Completing the square for a well between two plateaus

(a) A particle on the line has H = −d²/dx² + V with V = 9 tanh⁴x + 8 tanh²x − (1/4) tanh x (ħ²/2m = 1). E₀ is its lowest energy. Bound E₀ from below by factorizing H, and from above by a trial state.
(b) As in (a), with V = 9 tanh⁴x + 12 tanh²x − (1/4) tanh x.
(c) As in (a), with V = 9 tanh⁴x + 36 tanh²x − (1/4) tanh x.

Bounds are rounded outwards (lower ones down, upper ones up). Gaps, and the percentages by which bounds miss, come from the rounded numbers as printed.

(a) Put t = tanh x ∈ (−1, 1), so that t′ = 1 − t² and V = 9t⁴ + 8t² − t/4, which tends to 69/4 on the left and 67/4 on the right.

For real W(x), integrating ‖ψ′ + Wψ‖² by parts gives H = A†A + U, with A = d/dx + W and U = V + W′ − W². As A†A ≥ 0, E₀ ≥ inf U, and a number lies under U if the difference can be written with no negative term.

With W = at, U = 9t⁴ + (−a² − a + 8)t² − t/4 + a, and inf U is largest near a = 2.77. For W = 8t/3,
  W′ = 8/3 − 8t²/3 and W² = 64t²/9
  U = 9t⁴ − 16t²/9 − t/4 + 8/3
  U − 37/15 = 9t⁴ − 16t²/9 − t/4 + 1/5 = 9(t² − 1/8)² + (17/36)(t − 9/34)² + 143/5440 ≥ 0
so E₀ ≥ 37/15 > 2.466.

With W = bt³ + at, U = −b²t⁶ + (−2ab − 3b + 9)t⁴ + (−a² − a + 3b + 8)t² − t/4 + a, and inf U is largest near a = 2.80 and b = 0.944. For W = 9t³/10 + 14t/5,
  W′ = −27t⁴/10 − t²/10 + 14/5 and W² = 81t⁶/100 + 126t⁴/25 + 196t²/25
  U = −81t⁶/100 + 63t⁴/50 + 3t²/50 − t/4 + 14/5
  U − 41/15 = (t − 1/3)²[(t + 1/3)²[(81/100)(t + 1)(1 − t) + 27/100] + 327/1600] + (169/1600)(t − 7/13)² ≥ 0
so E₀ ≥ 41/15 > 2.733.

Upper bound. The mean energy of any trial state is at least E₀. Take ψ = φ = (sech x)^(19/6), so that ψ′/φ = −19t/6. Averaging over the normalized φ², (n + 19/3)⟨tⁿ⁺¹⟩ = n⟨tⁿ⁻¹⟩, so ⟨t⟩ = 0, ⟨t²⟩ = 3/22 and ⟨t⁴⟩ = 27/616. Then
  kinetic = ⟨361t²/36⟩ = 361/264
  potential = ⟨9t⁴ + 8t² − t/4⟩ = 243/616 + 12/11 = 915/616
and E₀ ≤ 361/264 + 915/616 = 659/231 < 2.853.

So 2.733 ≤ E₀ ≤ 2.853, a gap of 4.2% of the zero-point energy (2.85). Numerically (uncertified) E₀ ≈ 2.8467. On the same scale the lower bounds 2.466 and 2.733 miss it by 13% and 4.0%, and the upper by 0.22%. In the numerical state, and for the last W, ⟨A†A⟩ makes up 2% of E₀ − 41/15 and ⟨U − 41/15⟩ the other 98%.

(b) Put t = tanh x ∈ (−1, 1), so that t′ = 1 − t² and V = 9t⁴ + 12t² − t/4, which tends to 85/4 on the left and 83/4 on the right.

With W = at, U = 9t⁴ + (−a² − a + 12)t² − t/4 + a, and inf U is largest near a = 3.28. For W = 10t/3,
  W′ = 10/3 − 10t²/3 and W² = 100t²/9
  U = 9t⁴ − 22t²/9 − t/4 + 10/3
  U − 61/20 = 9t⁴ − 22t²/9 − t/4 + 17/60 = 9(t² − 1/6)² + (5/9)(t − 9/40)² + 1/192 ≥ 0
so E₀ ≥ 61/20 = 3.05.

With W = bt³ + at, U = −b²t⁶ + (−2ab − 3b + 9)t⁴ + (−a² − a + 3b + 12)t² − t/4 + a, and inf U is largest near a = 3.32 and b = 0.864. For W = 5t³/6 + 10t/3,
  W′ = −5t⁴/2 − 5t²/6 + 10/3 and W² = 25t⁶/36 + 50t⁴/9 + 100t²/9
  U = −25t⁶/36 + 17t⁴/18 + t²/18 − t/4 + 10/3
  U − 13/4 = −25t⁶/36 + 17t⁴/18 + t²/18 − t/4 + 1/12 = (t − 2/5)²[(t + 2/5)²[(25/36)(t + 1)(1 − t) + 1/36] + 137/450] + (121/7500 − 29t/4500) ≥ 0
so E₀ ≥ 13/4 = 3.25.

Upper bound. Take ψ = φ = (sech x)^(11/3), so that ψ′/φ = −11t/3. Averaging over the normalized φ², (n + 22/3)⟨tⁿ⁺¹⟩ = n⟨tⁿ⁻¹⟩, so ⟨t⟩ = 0, ⟨t²⟩ = 3/25 and ⟨t⁴⟩ = 27/775. Then
  kinetic = ⟨121t²/9⟩ = 121/75
  potential = ⟨9t⁴ + 12t² − t/4⟩ = 243/775 + 36/25 = 1359/775
and E₀ ≤ 121/75 + 1359/775 = 7828/2325 < 3.367.

So 3.250 ≤ E₀ ≤ 3.367, a gap of 3.5% of the zero-point energy (3.36). Numerically (uncertified) E₀ ≈ 3.3625. On the same scale the lower bounds 3.050 and 3.250 miss it by 9.3% and 3.3%, and the upper by 0.13%. In the numerical state, and for the last W, ⟨A†A⟩ makes up 1% of E₀ − 13/4 and ⟨U − 13/4⟩ the other 99%.

(c) Put t = tanh x ∈ (−1, 1), so that t′ = 1 − t² and V = 9t⁴ + 36t² − t/4, which tends to 181/4 on the left and 179/4 on the right.

With W = at, U = 9t⁴ + (−a² − a + 36)t² − t/4 + a, and inf U is largest near a = 5.61. For W = 17t/3,
  W′ = 17/3 − 17t²/3 and W² = 289t²/9
  U = 9t⁴ − 16t²/9 − t/4 + 17/3
  U − 549/100 = 9t⁴ − 16t²/9 − t/4 + 53/300 = 9(t² − 1/8)² + (17/36)(t − 9/34)² + 241/81600 ≥ 0
so E₀ ≥ 549/100 = 5.49.

With W = bt³ + at, U = −b²t⁶ + (−2ab − 3b + 9)t⁴ + (−a² − a + 3b + 36)t² − t/4 + a, and inf U is largest near a = 5.64 and b = 0.621. For W = 5t³/8 + 45t/8,
  W′ = −15t⁴/8 − 15t²/4 + 45/8 and W² = 25t⁶/64 + 225t⁴/32 + 2025t²/64
  U = −25t⁶/64 + 3t⁴/32 + 39t²/64 − t/4 + 45/8
  U − 2799/500 = (t − 1/5)²[(1 − t)[(5/38)(t + 19/10)² + t²(25t/64 + 505/1216)] + 839/6000] + (1/375)(t − 19/20)² ≥ 0
so E₀ ≥ 2799/500 = 5.598.

Upper bound. Take ψ = φ = (sech x)^(23/4), so that ψ′/φ = −23t/4. Averaging over the normalized φ², (n + 23/2)⟨tⁿ⁺¹⟩ = n⟨tⁿ⁻¹⟩, so ⟨t⟩ = 0, ⟨t²⟩ = 2/25 and ⟨t⁴⟩ = 12/725. Then
  kinetic = ⟨529t²/16⟩ = 529/200
  potential = ⟨9t⁴ + 36t² − t/4⟩ = 108/725 + 72/25 = 2196/725
and E₀ ≤ 529/200 + 2196/725 = 32909/5800 < 5.674.

So 5.598 ≤ E₀ ≤ 5.674, a gap of 1.3% of the zero-point energy (5.67). Numerically (uncertified) E₀ ≈ 5.6727. On the same scale the lower bounds 5.490 and 5.598 miss it by 3.2% and 1.3%, and the upper by 0.023%. In the numerical state, and for the last W, ⟨A†A⟩ makes up 1% of E₀ − 2799/500 and ⟨U − 2799/500⟩ the other 99%.